A donor off centre in a square quantum well

An electron between hard walls at z = 0 and 1 has H = ½p² − 1/r, with r measured from z = 0.125 on the axis, in effective atomic units. In the continuum, enclose E, the lowest level with L_z = 0, measured from ½π².

Bounds are rounded outwards (lower ones down, upper ones up), with the costs Δ rounded down, and θ and the lowest K up. Percentages come from the printed bounds, and the one after “at most” is rounded up.

With ρ the distance in the plane, 1/r ≤ 1/ρ gives the two-dimensional level n = 1/2, E ≥ −2.

Subband n is sin(nπz). The next six subbands, 2, 3, 4, 5, 6 and 7, cost 3, 8, 15, 24, 35 and 48 times ½π² more than the lowest, or at least Δ = 14.8, 39.4, 74, 118, 172 and 236. Hydrogen's ground state gives ⟨1/r⟩ ≤ √(2⟨K⟩) for the whole kinetic energy K. The ratio of that bound to K's excess over the threshold falls as K grows. So in the higher subbands it is greatest at their lowest K, about 19.8, where it's √39.6/14.8 ≤ θ = 0.43. So 0.57Δ is left after the attraction. Let V(ρ) be the elements of 1/r from the lowest subband, with V₁ the diagonal one. Keeping that subband alone, the planar well of depth V₁ bounds E from above. Completing a square with each higher subband's remaining cost gives the deeper well W = V₁ + ΣV²/(0.57Δ), which bounds it from below. The table shows three of the V. Its W sums five, unrounded, and charges the rest of the variance to the sixth Δ.
ρ | 1/ρ | V₁ | V to 2 | V to 3 | V to 4 | variance of 1/r | W | 0.53/ρ + 0.546
0.04 | 25.0 | 3.92 | 2.7 | 1.9 | 1.3 | 15 | 5.02 | 13.8
0.06 | 16.7 | 3.64 | 2.3 | 1.4 | 0.86 | 8.3 | 4.36 | 9.38
0.1 | 10.0 | 3.25 | 1.7 | 0.82 | 0.39 | 3.7 | 3.62 | 5.85
0.2 | 5.00 | 2.60 | 0.94 | 0.25 | 0.060 | 0.95 | 2.71 | 3.20
0.3 | 3.33 | 2.17 | 0.57 | 0.070 | 0.0045 | 0.33 | 2.20 | 2.31
0.4 | 2.50 | 1.84 | 0.36 | 0.0099 | −0.0025 | 0.13 | 1.86 | 1.87
0.6 | 1.67 | 1.40 | 0.17 | −0.015 | 2.6e-4 | 0.029 | 1.41 | 1.43
1 | 1.00 | 0.928 | 0.051 | −0.0098 | 0.0017 | 0.0027 | 0.928 | 1.08
2 | 0.500 | 0.490 | 0.0078 | −0.0020 | 5.0e-4 | 6.6e-5 | 0.490 | 0.811
3 | 0.333 | 0.330 | 0.0024 | −6.5e-4 | 1.8e-4 | 6.3e-6 | 0.330 | 0.723
The last column is proved to exceed W, so E ≥ −0.546 − 0.53²/(2·0.5²) ≥ −1.108. The mean squared separation along z is 1·(43/192 − 0.5/π²) ≈ 0.173298, so far out V₁ ≈ 1/ρ − 0.0866/ρ³.

Fine staircases put V₁'s level between −0.7938 and −0.7905, so E ≤ −0.7905. All the V² add up to the variance of 1/r in the lowest subband, so W's sum can stop after a few terms, with the remainder charged to the next Δ:
terms | next Δ | lower | gap/binding | seconds
0 | 14.8 | −0.8253 | 4.4% | 0.7
1 | 39.4 | −0.8185 | 3.5% | 0.7
2 | 74 | −0.8175 | 3.4% | 0.8
3 | 118 | −0.8173 | 3.4% | 0.7
5 | 236 | −0.8171 | 3.4% | 0.7
So one subband misses at most 3.4% of the binding energy, which is taken at the upper bound. The staircases' own error is 12% of the last gap.

The one-subband state has ⟨ρ⟩ ≈ 1.00 and ⟨V₁⟩ ≈ 1.21, and ⟨V²⟩/Δ is 0.17/14.8 ≈ 0.011 for 2, 0.037/39.4 ≈ 9.4e-4 for 3, 0.015/74 ≈ 2.0e-4 for 4, 0.0055/118 ≈ 4.7e-5 for 5 and 0.0015/172 ≈ 8.7e-6 for 6 (uncertified).

Moving the donor (at the centre only odd n couple):
its z | θ | lower | upper | gap/binding
0.5 | 0.24 | −1.2041 | −1.1749 | 2.5%
0.375 | 0.43 | −1.1664 | −1.1058 | 5.5%
0.25 | 0.43 | −1.0099 | −0.9486 | 6.5%
0.125 | 0.43 | −0.8171 | −0.7905 | 3.4%
0 | 0.43 | −0.68182 | −0.67231 | 1.4%
−0.25 | 0.43 | −0.52948 | −0.52634 | 0.60%